Ground state of 10 particles with the Coulomb repulsion 1/r on a prolate spheroid

10 identical classical particles lie on the spheroid ρ² + (z/2)² = 1 (ρ is the distance from the z axis). Each of the 45 pairs adds v = 1/r, with r the straight-line distance. Enclose the lowest energy E₀ over all configurations.

Bounds are rounded outwards (lower ones down, upper ones up). Gaps come from the printed bounds, and shares of the gap are rounded so that they add up.

The tangent in r² at r = 2.98 gives v ≥ 0.50335 − 0.018894r² (rounded outwards). All points lie in a ball of squared radius 4, so Σ_pairs r² ≤ 400, and E₀ ≥ 15.09. A regular 10-gon at ρ = 1 has the distances 0.618, 1.176, 1.618, 1.902, 2. Unrounded, they give v = 1.62, 0.851, 0.618, 0.526, 0.500, so E₀ ≤ 38.7.

The best of 600 numerical descents (point group C2), with its particles grouped by place on the meridian, and with distances and energies from the unrounded positions:
particles | ρ | z | azimuths φ (°) | nearest r | Σv within
1 | 0.126 | 1.984 | 261 | 1.039 | 0
1 | 0.73 | 1.367 | 46 | 1.039 | 0
1 | 0.83 | 1.115 | 175 | 1.204 | 0
1 | 0.924 | 0.767 | 274 | 1.385 | 0
2 | 1 | −0.01 to 0.01 | 0 107 | 1.514 | 0.621
1 | 0.924 | −0.767 | 193 | 1.385 | 0
1 | 0.83 | −1.115 | 293 | 1.204 | 0
1 | 0.73 | −1.367 | 61 | 1.039 | 0
1 | 0.126 | −1.984 | 206 | 1.039 | 0
Pairs between rows add 23.784. The total, verified and rounded up, gives E₀ ≤ 24.405.

Let K(x, x′) = Σ_m K_m(s, s′) cos m(φ − φ′), s being the place on the meridian. If each K_m is a positive semidefinite form in a few functions of s, then Σ_ij K, with i = j included, is a sum of squares. Subtracting it and sharing the one-body terms among the pairs gives E₀ ≥ 45 min [v − 2K(x, x′) + W(x) + W(x′)] with W = −K(x, x)/9. With functions adapted to the trial configuration above, a semidefinite program picks K at sampled positions, and the minimum is then bounded rigorously on small cells that cover all positions. Its dual, the relaxed optimum, is a pair distribution that no configuration need have. The table gives its (uncertified) particle count and mean z in zones cut midway between the rows above, omitting zones with under 0.01 and merging neighbours whose means nearly coincide. Gaps are relative to 10a|v′(a)| = 8.33, with a = 1.20 the median nearest distance.
functions for m = 0, 1, … | relaxed optimum | lower bound | gap | seconds
4 2 | 2.63 at 2, 0.01 at 1.41, 2.35 at 0.58, 0.01 at 0.04, 2.36 at −0.56, 2.64 at −2 | 21.91 | 30% | 6.6
5 3 1 | 1.66 at 1.95, 0.44 at 1.3, 0.77 at 0.95, 1.54 at 0.69, 1.17 at ≈0, 1.88 at −0.72, 0.54 at −1.01, 0.34 at −1.33, 1.66 at −1.95 | 23.832 | 6.9% | 6.9
7 5 3 2 | 1.18 at 1.99, 1.75 at 1.22, 1.56 at 0.61, 1.03 at ≈0, 1.5 at −0.62, 1.79 at −1.21, 1.19 at −1.99 | 24.281 | 1.5% | 7.6
10 8 6 4 3 1 | 0.98 at 1.98, 0.86 at 1.44, 1.17 at 1.1, 1.04 at 0.77, 1.91 at ≈0, 1.05 at −0.77, 1.19 at −1.1, 0.82 at −1.45, 0.98 at −1.98 | 24.366 | 0.47% | 8.7
13 11 10 8 6 5 3 1 | 1.06 at 1.96, 0.98 at 1.35, 1.11 at 1.07, 0.88 at 0.77, 1.95 at ≈0, 0.92 at −0.77, 1.13 at −1.08, 0.92 at −1.36, 1.05 at −1.96 | 24.381 | 0.29% | 12

Of the best kernel's gap of 0.024 (with shares from unrounded values), 38% is the trial's Σ_ij K, led by m = 1 (18%), m = 2 (7%), m = 5 (6%) and m = 4 (5%). Passing from sampled positions to whole cells loses 19%, and the rest is pairs above the minimum.

The number n of particles with |z| < 2 cos(5π/32) ≈ 1.764 is 8 in the trial and 7.89 in the best kernel's relaxed optimum. Once n is fixed, pairs with two, one or no particles there can have separate minima. For n = 8 a new kernel gives 28 × 0.541868 + 16 × 0.541817 + 1 × 0.541788 ≥ 24.383. One more kernel is made for n = 0 to 7 together and one for n = 9 to 10 together (44 s in all), and each n takes the best bound from any kernel, the earlier ones included:
n | E, at least
0 to 5 | 24.442
6 | 24.417
7 | 24.394
8 | 24.383
9 | 24.388
10 | 24.401
Bounds above 24.405 rule out all but n = 7 to 10 for a ground state. In all, 24.383 ≤ E₀ ≤ 24.405, a gap of 0.26% against the tangent's 112%.